Moment hierarchy for the transverse-field Ising ferromagnet on the pendant-spin hyperoctagon lattice, J = (−1, −1), h = 2

Spins 1/2 with Pauli matrices X, Y, Z sit on the infinite hyperoctagon lattice with one extra site hanging from every site. Its 3D cell has eight sites (A1 to A4, B1 to B4), and A3(0,1,0) is A3 shifted by (0,1,0) cells. Each cell's ten bonds form two symmetry classes:
class 1, J₁ = −1: A1–A2, A1–A3(0,1,0), A1–A4(−1,0,−1), A2–A3, A2–A4(−1,0,0), A3–A4 (making a connected net)
class 2, J₂ = −1: A1–B1, A2–B3, A3–B2, A4–B4 (to the pendant sites, making dimers)
H = Σ J ZᵢZⱼ − h Σ Xᵢ counts each bond once, with h = 2. Bound the ground-state energy per site, e.

Bounds and proved ranges are rounded outwards (lower ends down, upper ends up). Gaps and percentages come from the printed numbers.

Let z₁, z₂ be the means of ⟨ZZ⟩ over each class and x(A), x(B) those of ⟨X⟩ over each letter's sites. Then e = −0.75 z₁ − 0.5 z₂ − x(A) − x(B). Squares give a first bound. Products are symmetrized, so that anticommuting strings cancel, and a string outside H is bounded by ±1.
Call A1 site 0 and A2, A3(0,1,0), A4(−1,0,−1), B1 sites 1 to 4, with T₁ = Z₀Z₁+Z₀Z₂+Z₀Z₃, T₂ = Z₀Z₄ and T₃ = X₀. For V = −1.25 + 0.25 T₁ + T₃,
  0 ≤ V² = 1.5625 − 0.625 T₁ − 2.5 T₃ + 0.0625 T₁² + 0.5 T₁T₃ + T₃².
On average T₁ = 3z₁, T₃ = x(A), T₁² ≤ 9, T₁T₃ = 0 and T₃² = 1, so −1.875 z₁ − 2.5 x(A) ≥ −3.125.
Call B1 site 0 and A1 site 1, with T₁ = Z₀Z₁ and T₂ = X₀. For V = −1.12 + 0.5 T₁ + T₂,
  0 ≤ V² = 1.2544 − 1.12 T₁ − 2.24 T₂ + 0.25 T₁² + T₁T₂ + T₂².
On average T₁ = z₂, T₂ = x(B), T₁² = 1, T₁T₂ = 0 and T₂² = 1, so −1.12 z₂ − 2.24 x(B) ≥ −2.5044.
Multiplying by 0.4 and 25/56 and adding gives e ≥ −2.3681.

Any state bounds e from above. These repeat a unit along the given cell vectors, perhaps with commuting or disjoint gates on top, so that interval arithmetic can evaluate them on the infinite lattice.
optimized unit | repeated by | e ≤
eight unentangled spins | (1,0,0) (0,1,0) (0,0,1) | −2.1574
eight spins with 10 commuting gates exp(−iθSᶻSᶻ), one a bond, in local axes | (1,0,0) (0,1,0) (0,0,1) | −2.1838
one 16-site cluster | (1,1,2) (1,0,0) (0,1,0) | −2.1804
two 12-site clusters joined by four 4-site gates | (1,1,−1) (1,0,1) (0,1,1) | −2.1872

The matrix ⟨P†Q⟩ over any list of operators is positive semidefinite in every state. A ground state averaged over symmetries keeps its energy, so entries can be equated under translations and 24 point operations, and many vanish or coincide by spin symmetries and time reversal. Optimizing over the remaining entries, or moments, is a semidefinite program, whose dual certificate is verified in interval arithmetic. Lists are centred on A1 and B1, with 1 included, and reach is the sum of an operator's sites' distances from the centre, in bonds. For example, with A1, A2, B1, A3(0,1,0) as sites 0 to 3, the matrix's real part includes
P \ Q | Z₀ | Z₁ | Z₂ | Z₃ | iY₀
Z₀ | 1 | z₁ | z₂ | z₁ | x(A)
Z₁ | z₁ | 1 | ⟨Z₁Z₂⟩ | ⟨Z₁Z₃⟩ | 0
Z₂ | z₂ | ⟨Z₁Z₂⟩ | 1 | ⟨Z₁Z₂⟩ | 0
Z₃ | z₁ | ⟨Z₁Z₃⟩ | ⟨Z₁Z₂⟩ | 1 | 0
iY₀ | x(A) | 0 | 0 | 0 | 1

rung | operators added (how many at each centre) | moments | e ≥ | relative gap to −2.1872 | uncertified z₁, z₂, x(A), x(B) | seconds
1 | X, Y, Z to reach 1 (15+6); H's own bond strings to reach 1 (4+1) | 17 | −2.2619 | 3.4% | 0.59, 0.37, 0.71, 0.93 | <0.1
2 | X, Y, Z to reach 3 (96+42); H's own bond strings to reach 3 (13+4) | 173 | −2.2203 | 1.5% | 0.58, 0.36, 0.68, 0.93 | <0.1
3 | other Pauli strings on bonds to reach 1 (32+8) | 276 | −2.2021 | 0.68% | 0.55, 0.33, 0.69, 0.94 | 0.2
4 | products of spins two steps apart to reach 2 (135+27) | 768 | −2.1977 | 0.48% | 0.54, 0.33, 0.69, 0.94 | 0.8
5 | three-spin products to reach 2 (162+0) | 1175 | −2.1965 | 0.43% | 0.53, 0.33, 0.69, 0.94 | 2
6 | X, Y, Z to reach 4 (204+96); other Pauli strings on bonds to reach 3 (104+32); three-spin products to reach 3 (405+81) | 4194 | −2.1922 | 0.23% | 0.54, 0.33, 0.69, 0.94 | 35
Three-spin products live on connected triples.

Starting from rung 5's −2.1965, each group of operators is either dropped or extended by one shell, and the extensions' gains were used to choose rung 6:
operators | e ≥ if dropped | next reach (how many) | moments | e ≥ if extended
X, Y, Z | −2.2024 | 4 (204+96) | 2586 | −2.1936
H's own bond strings | −2.1965 | 5 (31+13) | 1459 | −2.1964
other Pauli strings on bonds | −2.1967 | 3 (104+32) | 1721 | −2.1953
products of spins two steps apart | −2.1979 | not run | – | –
three-spin products | −2.1977 | 3 (405+81) | 2279 | −2.1945
Dropping X, Y, Z costs most, 0.0059 or 63% of that rung's gap. Of the extensions that were run, that of X, Y, Z gains most, 0.0029 or 31% of that rung's gap. Adding other Pauli strings on bonds gained 0.0182 at first, but only 0.0002 of that is lost by dropping them now.

Rung 6 raises the −2.3681 worked out above to −2.1922, with a separate certificate that isn't printed. So −2.1922 ≤ e ≤ −2.1872, which is 0.0298 to 0.0348 below the unentangled state's −2.1574. Quantum Monte Carlo on 1728 sites at temperature 1/10 gives an uncertified −2.1884 ± 0.0005. Minimizing and maximizing a mean under rung 5 and e ≤ −2.1872 bounds it too.
symmetry-averaged mean | rung 6, uncertified | best trial state | proved range
z₁ | 0.538 | 0.557 | 0.370 to 0.678
z₂ | 0.326 | 0.328 | 0.218 to 0.432
x(A) | 0.688 | 0.670 | not run
x(B) | 0.937 | 0.936 | 0.885 to 0.974
ZZ on A1–B3 (2 steps) | 0.236 | not run | 0.120 to 0.353
ZZ on A1–A3 (2 steps) | 0.478 | not run | 0.263 to 0.654
ZZ on A1–B2 (3 steps) | 0.216 | not run | 0.092 to 0.342
ZZ on A1–A4 (3 steps) | 0.465 | not run | not run
ZZ on A1–B4 (4 steps) | 0.210 | not run | not run

At other values of h, rung 5 and a state with commuting gates, its repeating unit and angles chosen afresh for each row, give these bounds, beside the rung's uncertified means:
h | e ≥ | e ≤ | relative gap | z₁ | z₂ | x(A) | x(B) | ZZ on A1–B3
0.5 | −1.3254 | −1.3253 | 0.0075% | 0.98 | 0.89 | 0.13 | 0.45 | 0.88
1 | −1.5282 | −1.5274 | 0.052% | 0.91 | 0.67 | 0.29 | 0.73 | 0.65
1.5 | −1.8241 | −1.8199 | 0.23% | 0.77 | 0.48 | 0.48 | 0.87 | 0.43
2.5 | −2.6352 | −2.6166 | 0.71% | 0.28 | 0.22 | 0.88 | 0.97 | 0.09
3 | −3.1083 | −3.0989 | 0.30% | 0.19 | 0.17 | 0.93 | 0.98 | 0.05
4 | −4.0795 | −4.0757 | 0.093% | 0.13 | 0.13 | 0.97 | 0.99 | 0.03